Bounds from concavity in the ionic t–V model on the chain of corner-sharing tetrahedra at n = 1/2

Spinless fermions move on an infinite one-dimensional lattice with sites A, B and C in each cell. Each cell's bonds, with the far end's cell offset in brackets, are of three types:
  α: A–B, A–C, B–A(1), C–A(1)
  β: B–C
  γ: A–A(1)
Coordination numbers are 6 for A, and 3 for B and C.

  H = Σ_bonds [−t T_ij + V q_i q_j] + Σ_sites ε q_i,

with T_ij = c†_i c_j + h.c. and q_i = n_i − ½. Here t = 1 and V = 1.5; ε = 0.5 on A; ε = −0.5 on B and C. There are n = 1/2 fermions per site, or 3/2 per cell, and e is the ground-state energy per site. Let x = 0.5 be the size of ε. What do energy bounds at other values of x prove about w = ⟨∂H/∂x⟩ per site, in any ground state at x = 0.5?

Bounds on e and w are rounded outwards (lower ones down, upper ones up). Gaps come from the printed numbers.

Here w = (1/3)⟨q_i on A⟩ − (2/3)⟨q_i on B and C⟩, averaged over equivalent terms. The ground state at x = 0.5 is a trial state at any other x, so e(x) ≤ e(0.5) + (x − 0.5)w. A lower bound at a larger x therefore limits w from below, and one at a smaller x from above.

Lower bounds come from Anderson's argument. In a symmetry-averaged state equivalent terms have equal means, so one cell of H − μ Σ q_i has the same mean as any cluster operator h with the same total coefficient for each type of term. That mean is at least the lowest level of h over all particle numbers. The equivalent sites are B ~ C. The coefficients are optimized on the sites A0 B0 C0 A1 B1 C1, and then on A0 B0 C0 A1 B1 C1 A2 B2 C2 A3 B3 C3 A4, there with T_ij and q_i q_j allowed on further pairs, in 4 s a point. Sites are named by position, so B1 is site B of cell 1. Upper bounds are from matrix-product states of bond dimension up to 38. The gap between the two is given relative to the energy that the upper bound gains over uncorrelated sites, filled at random so as to minimize just the on-site terms.

At x = 0.5, with sites numbered from 1 as listed, the coefficients on six sites, at μ = 0.17, round to
  h = −1.53(T_12 + T_13)/2 − 1.92(T_24 + T_34)/2 − 0.55(T_45 + T_46)/2 − 0.98 T_23 − 0.02 T_56 − T_14 + 0.84(q_1 q_2 + q_1 q_3)/2 + 2.89(q_2 q_4 + q_3 q_4)/2 + 2.27(q_4 q_5 + q_4 q_6)/2 + 0.86 q_2 q_3 + 0.64 q_5 q_6 + 1.5 q_1 q_4 − 0.04 q_1 + 0.37 q_4 − 1.4(q_2 + q_3)/2 + 0.06(q_5 + q_6)/2.
With 0, 1, 2, … fermions the lowest levels are about 2.75, −2.20, −2.902, −2.909, −2.909, −2.56, 1.74. The proved minimum gives e ≥ −2.9095/3 ≥ −0.9699. A separate certificate, not shown, has less rounded coefficients, and its own minimum over all particle numbers gives −0.9686.

At x = 1, the coefficients on six sites, at μ = −0.41, round to
  h = −1.26(T_12 + T_13)/2 − 1.93(T_24 + T_34)/2 − 0.81(T_45 + T_46)/2 − 0.98 T_23 − 0.02 T_56 − T_14 + 0.64(q_1 q_2 + q_1 q_3)/2 + 3.02(q_2 q_4 + q_3 q_4)/2 + 2.34(q_4 q_5 + q_4 q_6)/2 + 0.94 q_2 q_3 + 0.56 q_5 q_6 + 1.5 q_1 q_4 + 0.2 q_1 + 1.21 q_4 − 1.41(q_2 + q_3)/2 + 0.23(q_5 + q_6)/2.
The levels are about 2.13, −2.44, −3.137, −3.140, −3.137, −2.85, 2.36. The proved minimum gives e ≥ −3.1400/3 ≥ −1.0467. A separate certificate with less rounded coefficients gives −1.0458.

The table's other lower bounds, including all those on 13 sites, come from separate certificates that are not shown. Unless stated otherwise, what follows uses the better lower bound in each row.
x | lower bound, 6 sites | lower bound, 13 sites | upper bound | uncorrelated sites | gap
0 | −0.9180 | −0.8398 | – | – | –
0.125 | −0.9265 | −0.8537 | – | – | –
0.25 | −0.9387 | −0.8694 | −0.8659 | −0.1771 | 0.51%
0.375 | −0.9528 | −0.8867 | – | – | –
0.5 | −0.9686 | −0.9055 | −0.9030 | −0.2604 | 0.39%
0.75 | −1.0046 | −0.9472 | – | – | –
1 | −1.0458 | −0.9940 | −0.9924 | −0.4271 | 0.28%
1.5 | −1.1419 | −1.1001 | – | – | –
2 | −1.2534 | −1.2199 | – | – | –

The chords from x = 0.5 are:
  to 0: w ≤ (−0.9030 + 0.8398)/0.5 ≤ −0.126
  to 0.125: w ≤ (−0.9030 + 0.8537)/0.375 ≤ −0.131
  to 0.25: w ≤ (−0.9030 + 0.8694)/0.25 ≤ −0.134
  to 0.375: w ≤ (−0.9030 + 0.8867)/0.125 ≤ −0.130
  to 0.75: w ≥ (−0.9472 + 0.9030)/0.25 ≥ −0.177
  to 1: w ≥ (−0.9940 + 0.9030)/0.5 ≥ −0.182
  to 1.5: w ≥ (−1.1001 + 0.9030) ≥ −0.198
  to 2: w ≥ (−1.2199 + 0.9030)/1.5 ≥ −0.212
So −0.177 ≤ w ≤ −0.134, from x = 0.75 and 0.25. The trial state has −0.159 (uncertified). With six sites the range is −0.234 to 0.030. The short chord to 0.375 is not the best, and over so small a step the gap 0.0025 amounts to 0.020 in w.

At x = 0.25 the best chords go to 0.5 and 0: w ≥ (−0.9055 + 0.8659)/0.25 ≥ −0.159 and w ≤ (−0.8659 + 0.8398)/0.25 ≤ −0.104, against −0.137 in the trial state.
At x = 1 the best chords go to 1.5 and 0.75: w ≥ (−1.1001 + 0.9924)/0.5 ≥ −0.216 and w ≤ (−0.9924 + 0.9472)/0.25 ≤ −0.180, against −0.197 in the trial state.
Thus w falls by at least 0.021 from x = 0.25 to 1. Concavity also fills in the table: e(0.625) is at least the average of −0.9055 and −0.9472, so at least −0.9264, and at most −0.9030 + 0.125 × (−0.134) ≤ −0.9197.